Weighted clusters for the spin-1/2 XY model on the Union Jack lattice with centred triangles, J = (−1, −1, −1, −1), Δ = 0

Spins 1/2 sit on the infinite Union Jack lattice with centred triangles. Its 2D cell has six sites (A, B, C1 to C4), and A(1,0) is A shifted by (1,0) cells. Each cell's 18 bonds form four symmetry classes:
class 1, J₁ = −1: A–A(1,0), A–A(0,1) (making a connected net)
class 2, J₂ = −1: A–B, A–B(1,0), A–B(0,−1), A–B(1,−1) (making a connected net)
class 3, J₃ = −1: A–C1, A–C1(1,0), A–C2, A–C2(1,0), A–C3, A–C3(0,−1), A–C4, A–C4(0,−1) (spokes, making a connected net)
class 4, J₄ = −1: B–C1(0,1), B–C2, B–C3, B–C4(−1,0) (spokes, making four-arm stars)
H = Σ J (SˣᵢSˣⱼ + SʸᵢSʸⱼ + Δ SᶻᵢSᶻⱼ) counts each bond once, with Δ = 0 and ħ = 1. Bound the ground-state energy per site, e.

Bounds are rounded outwards (lower ones down, upper ones up). Gaps and percentages come from the printed numbers.

Let t₁, t₂, t₃, t₄ be the means of ⟨SˣSˣ + SʸSʸ⟩ over each class and z₁, z₂, z₃, z₄ those of ⟨SᶻSᶻ⟩ over each class. Then e = −(1/3)t₁ − (2/3)t₂ − (4/3)t₃ − (2/3)t₄. One bond splits by its total Sᶻ, with levels −0.5, 0.5, 0. Term by term, e ≥ −3 × 0.5 = −1.5000.

Any state bounds e from above. These repeat a unit along the given cell vectors, perhaps with commuting or disjoint gates on top, so that interval arithmetic can evaluate them on the infinite lattice.
optimized unit | repeated by | e ≤
six unentangled spins | (1,0) (0,1) | −0.75 + 10⁻⁶
six spins with 18 commuting gates exp(−iθSᶻSᶻ), one a bond, in local axes | (1,0) (0,1) | −0.7778
one 16-site and two 1-site clusters | (1,1) (1,−2) | −0.7690
one 16-site and two 1-site clusters joined by three 4-site gates | (1,1) (1,−2) | −0.7753

For Anderson's cluster bound, spread one cell's total couplings, −2 for t₁, −4 for t₂, −8 for t₃, −4 for t₄, 0 for z₁, 0 for z₂, 0 for z₃ and 0 for z₄, over the matching terms in a cluster, to make an operator W. Averaged over its symmetry copies, ⟨W⟩ = 6e in the ground state, so e ≥ λ/6 for its lowest eigenvalue λ. The weights can be tuned, and other terms added with weights that cancel over equivalent places, since neither changes that average. These are six of 50 clusters tried with tuned weights, each the best trade-off of bound and simplicity in its size range, except V, picked as a weaker contrast:
I, a triangle with three of its 17 neighbours: A, B, C3, A(0,1), C2, C4
II, a class-2 bond with six of its 18 neighbours: A, B, C2, C3, A(−1,0), A(0,1), C1, C4
III, a class-2 bond with eight of its 18 neighbours: A, B, C2, C3, A(−1,0), A(0,1), C1, C4, C1(0,1), C4(−1,0)
IV, a class-2 bond with ten of its 18 neighbours: A, B, C2, C3, A(−1,0), A(0,1), C1, C4, B(1,0), B(0,−1), C1(0,1), C4(−1,0)
V, a class-1 square with eight of its 41 neighbours: A, A(1,0), A(1,1), A(0,1), C3, C1(1,0), C4(1,0), C2(1,1), B, B(2,0), B(1,1), B(1,−1)
VI, B with its eight neighbours and five further sites: B, A(−1,1), C1(0,1), C4(−1,0), A(−1,0), A(0,1), A, C2, C3, C1, C4, B(1,0), B(0,−1), B(1,−1)

The table has certified lower bounds on e, with the number of free weights in brackets. The gap is from a row's best bound to the best trial state's energy, relative to that energy's magnitude, 0.7778.
cluster | sites | bonds by class | equal weights | tuned weights | added pair terms | added four-site terms | gap | seconds
I | 6 | 1+2+5+2 | −0.9125 | −0.9043 (12) | none free | −0.9041 (35) | 16% | 0.3
II | 8 | 2+3+8+2 | −0.8796 | −0.8678 (8) | none free | −0.8675 (28) | 12% | 0.6
III | 10 | 2+3+10+4 | −0.8495 | −0.8431 (12) | −0.8412 (22) | not run | 8.2% | 0.9
IV | 12 | 2+7+10+6 | −0.8449 | −0.8303 (18) | −0.8295 (32) | not run | 6.6% | 3
V | 12 | 4+8+8+4 | −0.8767 | none free | none free | not run | 13% | 0.4
VI | 14 | 4+9+12+6 | −0.8388 | −0.8235 (26) | −0.8215 (58) | not run | 5.6% | 29
On VI, tuned weights close 25% of the gap from −0.8388 and added pair terms 3.3%. The 10 sites of III beat the 12 of V by 0.0355.

Number the sites of II from 1 to 8. Each row's terms share its weight evenly.
for | terms | equal weight | mean in a ground state of that W | tuned weight
t₁ | 1–5, 1–6 | −2 | 0.274 | −2
t₂ | 1–2 | −4/3 | 0.271 | 1.66
t₂ | 2–5, 2–6 | −8/3 | 0.271 | −5.66
t₃ | 1–3, 1–4 | −2 | 0.282 | −6.79
t₃ | 1–7, 1–8 | −2 | 0.289 | −3.79
t₃ | 3–5, 4–6 | −2 | 0.299 | 2.92
t₃ | 5–7, 6–8 | −2 | 0.332 | −0.34
t₄ | 2–3, 2–4 | −4 | 0.311 | −4
z₁ | 1–5, 1–6 | 0 | −0.029 | 0
z₂ | 1–2 | 0 | −0.027 | 3.92
z₂ | 2–5, 2–6 | 0 | −0.034 | −3.92
z₃ | 1–3, 1–4 | 0 | −0.038 | −2.3
z₃ | 1–7, 1–8 | 0 | −0.044 | −1.07
z₃ | 3–5, 4–6 | 0 | −0.055 | 3.59
z₃ | 5–7, 6–8 | 0 | −0.085 | −0.22
z₄ | 2–3, 2–4 | 0 | −0.066 | 0
Equal weights let t₃ be 0.282 on 1–3 but 0.332 on the equivalent 5–7. Tuning gives these two terms the weights −3.4 and −0.17, and both means become 0.289 in a mixture of the tuned W's lowest states. For total Sᶻ = 0, 1, 2, 3, 4, W's lowest levels are −5.2064, −5.0788, −4.5078, −3.0614, 0.0000. With these rounded weights, interval Cholesky factorization proves W ≥ −5.2064, so e ≥ −0.8678.

The best lower bound is the table's entry for VI with added pair terms, whose certificate isn't printed. So −0.8215 ≤ e ≤ −0.7778, which is 0.0278 to 0.0715 below the unentangled state's −0.75. Quantum Monte Carlo on 864 sites at temperature 1/40 gives an uncertified −0.7823 ± 0.0002, 90% of the way from the lower bound to the upper.
uncertified mean | optimum of cluster VI | best trial state | difference × coefficient in e
t₁ | 0.2630 | 0.2488 | 0.0047
t₂ | 0.2597 | 0.2518 | 0.0053
t₃ | 0.2803 | 0.2589 | 0.0285
t₄ | 0.2804 | 0.2727 | 0.0051
z₁ | −0.0186 | −0.0083 | 0.0000
z₂ | −0.0151 | −0.0117 | 0.0000
z₃ | −0.0335 | −0.0153 | 0.0000
z₄ | −0.0345 | −0.0291 | 0.0000
The last column adds up to 0.0436, which differs from cluster VI's gap of 0.0437 owing to rounding.

Retuning cluster IV, without added terms, at other values of Δ gives these bounds, beside some of its uncertified means:
Δ | e ≥ | z₁ | z₂ | z₃ | z₄
−0.6 | −0.8890 | −0.02 | −0.02 | −0.04 | −0.05
−0.4 | −0.8686 | −0.02 | −0.02 | −0.04 | −0.04
−0.2 | −0.8490 | −0.02 | −0.02 | −0.04 | −0.04
0.2 | −0.8124 | −0.02 | −0.02 | −0.03 | −0.04
0.4 | −0.7954 | −0.02 | −0.02 | −0.03 | −0.03
0.8 | −0.7642 | −0.02 | −0.02 | −0.03 | −0.03
Used as a trial state at another Δ, the original ground state has energy e + (−(1/3)z₁ − (2/3)z₂ − (4/3)z₃ − (2/3)z₄)(Δ), which can't be below that row's bound. Since e ≤ −0.7778, Δ = 0.8 gives (1/3)z₁ + (2/3)z₂ + (4/3)z₃ + (2/3)z₄ ≤ (−0.7642 + 0.7778)/(−0.8) ≤ −0.017 and Δ = −0.6 gives (1/3)z₁ + (2/3)z₂ + (4/3)z₃ + (2/3)z₄ ≥ (−0.8890 + 0.7778)/0.6 ≥ −0.186.